Free energy of the hard-core lattice gas on a three-dimensional net with coordination 6 and 8

The infinite net has sites A, B and C in each cell (x,y,z). The bonds are A–A(1,0,0), A–B, A–C, A–C(0,0,−1), A–C(0,1,−1), B–B(1,0,0), B–C, B–C(0,1,0), B–C(0,1,−1), C–C(1,0,0) and their translates, where a bare letter means cell 0. Each site holds n = 0 or 1 particles. The Boltzmann weight has a factor (1 − nᵢnⱼ) for each bond and (1/3)^nᵢ for each site. Z sums these weights on a box of N sites with free boundaries. Bound p = lim (ln Z)/N, which is −βf per site.

Bounds are rounded outwards (lower ones down, upper ones up), and the gaps between them come from the printed numbers.

Label sublattices by x mod 2, and give the states 0, 1 independent probabilities (1, 0) on A, B₀ and C₁; (3/4, 1/4) on B₁ and C₀, which breaks no exclusion. By Gibbs–Bogoliubov, p is at least any state's entropy plus its mean log weight, here 0.1874 + (1/12) ln(1/3), so p ≥ 0.0958.

Order the sites by z, then y, then x, then letter, and write the weight as a product of one factor W per site, which depends on that site and on a few earlier ones, its shield. Summing over the last site turns its W into a number R(shield), and so on backwards, so each site multiplies Z by between min R and max R. Moving a positive factor from some sites in one W to their translates in another leaves p unchanged, and can make R more even. Each site is numbered 0, and its shield 1, 2, … is the first k of its list, but always includes those before the semicolon, with which it interacts.
A: A(−1,0,0), C(0,1,−1), C(0,0,−1); C(1,1,−1), C(−1,0,0), B(0,−1,0), B(−1,0,0), C(1,0,−1), B(1,−1,0), C(2,1,−1), C(0,−1,0), C(2,0,−1)
B: A, B(−1,0,0), C(0,1,−1); C(1,1,−1), C(−1,0,0), B(0,−1,0), C(0,2,−1), B(1,−1,0), C(2,1,−1), C(1,0,−1), C(0,−1,0), C(1,2,−1)
C: B, A, C(−1,0,0), B(0,−1,0); C(0,−1,0), B(1,−1,0), C(1,−1,0), C(1,1,−1), C(−1,−1,0), B(2,−1,0), C(1,0,−1), C(2,1,−1)
States that break an exclusion within the shield cannot occur, and are left out.

With nothing moved, only the sites that interact with site 0 matter.
A: W = (1 − n₀n₁)(1 − n₀n₂)(1 − n₀n₃) · (1/3)^n₀, so R(000) = 1 + 1/3 = 4/3, and otherwise R = 1.
B: With the exclusion already obeyed on 1–3, W = (1 − n₀n₁)(1 − n₀n₂)(1 − n₀n₃) · (1/3)^n₀, so R(000) = 1 + 1/3 = 4/3, and otherwise R = 1.
C: With the exclusion already obeyed on 1–2, W = (1 − n₀n₁)(1 − n₀n₂)(1 − n₀n₃)(1 − n₀n₄) · (1/3)^n₀, so R(0000) = 1 + 1/3 = 4/3, and otherwise R = 1.
Hence 1 × 1 × 1 ≤ e^(3p) ≤ 4/3 × 4/3 × 4/3, and 0.000 ≤ p ≤ 0.288.

At k = 3, move factors from 2 of A to 0 of C; 1 of B to 0 of A; 2 of B to 0 of B; 3 of B to 0 of C and 2 of C to 0 of A.
A: W = (1 − n₀n₁)(1 − n₀n₂)(1 − n₀n₃) · (1/3)^n₀ · (5/4)^(−n₀ + n₂) · (7/8)^n₀, so R(000) = 1 + 7/30 = 37/30, R(001) = R(100) = R(101) = 1, and otherwise R = 5/4.
B: With the exclusion already obeyed on 1–3, W = (1 − n₀n₁)(1 − n₀n₂)(1 − n₀n₃) · (1/3)^n₀ · (8/7)^(−n₀ + n₁ + n₂ + n₃), so R(000) = 1 + 7/24 = 31/24, R(001) = R(010) = R(100) = 8/7, R(011) = R(110) = 64/49.
C: With the exclusion already obeyed on 1–2, W = (1 − n₀n₁)(1 − n₀n₂)(1 − n₀n₃)(1 − n₀n₄) · (1/3)^n₀ · (4/5)^(n₀ − n₂) · (7/8)^n₀, so R(0000) = 1 + 7/30 = 37/30, R(0100) = R(0101) = R(0110) = R(0111) = 5/4, and otherwise R = 1.
Hence 1 × 8/7 × 1 ≤ e^(3p) ≤ 5/4 × 64/49 × 5/4, and 0.044 ≤ p ≤ 0.238.

Next, arbitrary moved factors are optimized for each side separately, the lower one by a local search. The upper bound is then the Markov entropy decomposition, which replaces the entropy per site by that of a site given its shield. Gaps are relative to Δ ≈ 0.181, the midpoint of the best bounds.
k | shield states | p ≥ | p ≤ | gap/Δ | time
3 | 26 | 0.173 | 0.211 | 21% | 0.06 s
4 | 34 | 0.173 | 0.204 | 17% | 0.05 s
5 | 51 | 0.173 | 0.198 | 14% | 0.07 s
6 | 87 | 0.173 | 0.193 | 11% | 0.07 s
8 | 234 | 0.1763 | 0.1828 | 3.6% | 0.1 s
10 | 632 | 0.1784 | 0.1827 | 2.4% | 0.3 s
12 | 1,698 | 0.1801 | 0.1821 | 1.1% | 1 s

The Bethe approximation, 0.1815, is not excluded by the bounds. At k = 8, the upper bound is 0.288 with nothing moved, 0.2103 with one-site factors, 0.1837 with pairs and 0.1828 with triples, as with all factors.

The local distribution that attains the k = 12 upper bound has, uncertified, ⟨nᵢ⟩ = 0.119, against 0.083 in the product state. With the weight (1/3)^(nᵢ) changed to w^(nᵢ), the bounds on p are these.
w | product state ≥ | k = 8 ≥ | k = 8 ≤
1/8 | 0.039 | 0.0896 | 0.0908
1/5 | 0.060 | 0.1260 | 0.1288
1/4 | 0.074 | 0.1465 | 0.1506
1/3 | 0.095 | 0.1763 | 0.1828
2/5 | 0.112 | 0.1971 | 0.2057
1/2 | 0.135 | 0.224 | 0.237
2/3 | 0.170 | 0.263 | 0.281